The best order of 6 unequal inverse-square repellers on a ring

6 classical particles move on a circle of radius 1: 3 of kind A (charge q = 3), 2 of kind B (charge q = 4) and 1 of kind C (charge q = 6). A pair at chord distance r adds qq′/r². Find the order in the ground state, and enclose its energy E₀.

Bounds, including the cost of other orders, are rounded outwards (lower ones down, upper ones up), and the closest rival's energy down and its slack up. Percentages come from the printed bounds.

Clusters first. Each pair is best off diametrically opposite, which gives AA 3 × 2.25, AB 6 × 3, AC 3 × 4.5, BB 1 × 4, BC 2 × 6. So E₀ ≥ 54.25. The sum of a triple's three such pair energies has the minimum (certified as below) AAA 9.000 (×1), AAB 10.968 (×6), AAC 14.763 (×3), ABB 13.292 (×3), ABC 17.770 (×6), BBC 21.211 (×1). Each pair lies in 4 triples, and dividing the total by 4 gives E₀ ≥ 71.70. The 15 clusters of 4, divided by 6, give 89.08. The 6 clusters of 5, divided by 4, give 106.47.

In a fixed cyclic order a pair's angle θ stays between 0 and 2π, and with r = 2 sin(θ/2) its energy has a second derivative of at least (1/8)qq′. Under shifts δ with Σqδ = 0, the pairs' Taylor terms ½ × (1/8)qq′(δ − δ′)² add up to (23/16)Σqδ², as Σq = 23. So trial angles with net torques G (per radian) bound their whole order by E ≥ E_trial − Σ (4/23)G²/q. Take ABABAC at 0, 57.6, 114.9, 172.2, 229.9, 294.9 degrees. For each later particle, a row gives the distance, the pair energy and the torque on that particle, each calculated from the angles.
A₁ | 0.964, 12.9262, 23.513 | 1.686, 3.1667, 2.021 | 1.995, 3.0139, 0.205 | 1.813, 2.737, −1.273 | 1.076, 15.545, −24.354
B₂ | 0.959, 13.0503, 23.886 | 1.683, 5.6486, 3.626 | 1.995, 3.0136, 0.203 | 1.755, 7.791, −4.257
A₃ | 0.959, 13.0503, 23.886 | 1.687, 3.1632, 2.015 | 2, 4.5, 0
B₄ | 0.965, 12.8853, 23.39 | 1.755, 7.791, 4.257
A₅ | 1.075, 15.5876, 24.468
particle | G | slack
A₁ | −0.112 | 0.00073
B₂ | 0.055 | 0.00013
A₃ | 0.006 | 2.1×10⁻⁶
B₄ | 0.07 | 0.00021
A₅ | −0.133 | 0.0010
C₆ | 0.114 | 0.00038
The rows' pair energies sum to 37.3888 + 29.5035 + 20.7135 + 20.6763 + 15.5876. The minimum for ABABAC is therefore in [123.8672, 123.8698].

trial for ABABAC | lower | upper | gap/E₀
equal spacing | 112 | 125 | 10%
equilibrium rounded to 5° | 119.3 | 124.2 | 4.0%
equilibrium rounded to 1° | 123.77 | 123.88 | 0.089%
equilibrium rounded to 0.1° | 123.8672 | 123.8698 | 0.0021%
Measured from the final upper bound, the cluster bounds leave 56%, 42%, 28% and 14%.

The closest rival, AABBAC, taken at 0, 53, 110.3, 172.4, 230.1, 295.2, has the torques 0.01, 0.074, −0.052, −0.108, 0.135, −0.059, so it can't go below its energy less its slack, 123.9161 − 0.0022 = 123.9139. Certifying all 6 orders (up to rotation and reflection) at their equilibria, in interval arithmetic, took under 0.01 s.
rank | order | spacings, each to the nearest degree | E, at least
1 | ABABAC | 58, 57, 57, 58, 65, 65 | 123.86960
2 | AABBAC | 53, 57, 62, 58, 65, 65 | 123.9160
3 | AABABC | 53, 57, 57, 58, 70, 65 | 124.048
4 | AABACB | 53, 57, 58, 65, 70, 57 | 124.071
5 | AAABBC | 53, 53, 57, 62, 70, 65 | 124.152
6 | AAABCB | 52, 52, 57, 70, 70, 57 | 124.289
The first equilibrium's energy is at most 123.86961. So 123.86960 ≤ E₀ ≤ 123.86961, and the ground state is ABABAC. Any inequivalent order costs at least 0.046 more, about 0.037% of E₀.